Zero-point energy of singlet ClSiI with the exact kinetic energy

In singlet ClSiI, let ρ₁ and ρ₂ be the vectors from the central Si to Cl and I, in units of 2.092 and 2.509 Å, and θ the angle between them. Put uᵢ = 1/|ρᵢ|, zᵢ = 1 − uᵢ and d = cos θ + 0.223. With the commonest isotopes and the centre of mass removed, in cm⁻¹,

H = −0.1102∇₁² − 0.0211∇₂² − (0.3711∇₁ + 0.3094∇₂)² + V₁ + V₂ + (0.1102u₁² + 0.0211u₂²)(175000d² + 83000d³) + W,
V₁ = 250000z₁² − 310000z₁³ + 10000000z₁⁶,
V₂ = 222000z₂² − 288000z₂³ + 10000000z₂⁶,
W = 58000z₁z₂ − 8300z₁u₁d − 6200z₂u₁d.

The potential was fitted to B3LYP/def2-TZVPP gradients near equilibrium, except for the sixth powers, which were added to keep each Vᵢ above most of its quadratic term. The rounded numbers define H. Bound the lowest of its levels E₀ ≤ E₁ ≤ … with zero angular momentum. All claims are about this model, not about experiment.

Bounds, including any figure marked "at least", are rounded outwards (lower ones down, upper ones up), and the coefficients of inequalities in the safe direction. Gaps and percentages come from the printed bounds.

Three steps lead to a solvable operator below H. The term with the sum of gradients is the central Si atom's kinetic energy, which is nonnegative and is dropped. By Sturm's theorem V₁ ≥ 203000z₁² and V₂ ≥ 180000z₂². And completing squares, 58000z₁z₂ ≥ −19800z₁² − 42500z₂², −8300z₁u₁d ≥ −10100z₁² − 15500·0.1102u₁²d² and −6200z₂u₁d ≥ −5630z₂² − 15500·0.1102u₁²d²; the bend on the other bond is lowered by the same 31000d², to match.

At zero angular momentum ψ depends only on the lengths ρᵢ and on c = cos θ, and on ρ₁ρ₂ψ each −∇ᵢ² acts as −∂²/∂ρᵢ² + uᵢ²L², with L² = −∂_c(1 − c²)∂_c. What is left therefore separates, since both bonds see the same angular operator L² + 144000d² + 83000d³. Its lowest levels λ are at least 368.87, 1105.97 and 1840.31, as found in Legendre polynomials with the potential among high degrees replaced by its minimum.

Each bond is then a Kratzer problem k(−∂²/∂ρ² + λu²) + Dz², with levels D(1 − g/n²) for g = D/k and n = v + ½ + √(g + λ + ¼), v = 0, 1, …. For Si–Cl, k = 0.1102 and D = 203000 − 19800 − 10100 = 173100, so g ≈ 1570780 and the lowest has n − √g ≈ 0.647250 and an energy of at least 178.65. For Si–I, k = 0.0211 and D = 180000 − 42500 − 5630 = 131870, so g ≈ 6249760 and the lowest has n − √g ≈ 0.573824 and an energy of at least 60.51. Adding the two bonds' energies at the same λ, for quanta (v₁, v₂, angular), gives E₀ ≥ 239.16 from (0, 0, 0), E₁ ≥ 335.75 from (0, 0, 1), E₂ ≥ 344.52 from (0, 1, 0) and E₃ ≥ 431.91 from (0, 0, 2) (300 ms).

That bound on E₀ is 242 under the best upper bound below, or 50% of E₀. In the best trial state below (uncertified), the central atom's kinetic energy accounts for 144 of it, the lowered stretching curves for 38 and the cross terms for 34; the other 26 is gained by relaxing the state.

Temple's inequality needs a bound on E₁ above E₀ ≈ 481.2, and 335.75 is below it. Call the separable operator H₀. The levels of H₀ + t(H − H₀) rise with t, so a lower bound at one t holds at all larger t, and for H. If at some t a level's Ritz value is under the known bound on the next, Lehmann's method bounds that level and all lower ones from below. Starting from the separable state (1, 0, 2), with 520 functions (27 s):

t | known | Ritz value of the level beneath, at this t | new bounds
0.02 | E₁₈ ≥ 706.99 | 688.8 | E₁₇ ≥ 688.8, E₁₁ ≥ 623.7
0.04 | E₁₁ ≥ 623.7 | 601.7 | E₁₀ ≥ 601.6, E₈ ≥ 567.6
0.06 | E₈ ≥ 567.6 | 559.9 | E₇ ≥ 559.9, E₆ ≥ 546.5
0.1 | E₆ ≥ 546.5 | 536.3 | E₅ ≥ 536.2
0.14 | E₅ ≥ 536.2 | 529.8 | E₄ ≥ 529.8
0.22 | E₄ ≥ 529.8 | 519.5 | E₃ ≥ 519.5
0.3 | E₃ ≥ 519.5 | 505.6 | E₂ ≥ 505.5
0.54 | E₂ ≥ 505.5 | 500.2 | E₁ ≥ 500.1

Now take ρ₁^1005.3 exp(−1004ρ₁) ρ₂^1379.1 exp(−1378ρ₂) (1 − cos θ)^140(1 + cos θ)^89 times a polynomial in ρ₁, ρ₂ and cos θ. All integrals are rational multiples of its norm (3.8 s). The Ritz energy ε is an upper bound, and with E₁ ≥ 500.1 and the variance σ², Temple's lower bound is ε − σ²/(500.1 − ε), provided that the denominator is positive.

degree | functions | ε | σ² | Temple's bound | gap/E₀
0 | 1 | 504.4 | 11680 | no bound | –
2 | 10 | 483.8 | 2067 | 356.9 | 26%
4 | 35 | 481.6 | 341.4 | 463.1 | 3.8%
6 | 84 | 481.3 | 48.52 | 478.6 | 0.56%
8 | 165 | 481.22 | 6.206 | 480.88 | 0.071%
10 | 286 | 481.215 | 0.7452 | 481.175 | 0.0083%

So 481.175 ≤ E₀ ≤ 481.215 for singlet ClSiI. The harmonic frequencies of this H are 496.00, 333.92 and 134.89, and half their sum, 482.405, is too high by at least 1.1. The best state has ⟨z₁⟩ = 0.00201, ⟨z₂⟩ = 0.00121 and ⟨d⟩ = −0.00065, uncertified.

Gaps and ratios use the printed bounds unless stated. Intermediate decimals and uncertified values are each rounded from full precision, but the half sum and the gain from relaxing use the printed ones. The final lower bound is the row of degree 10.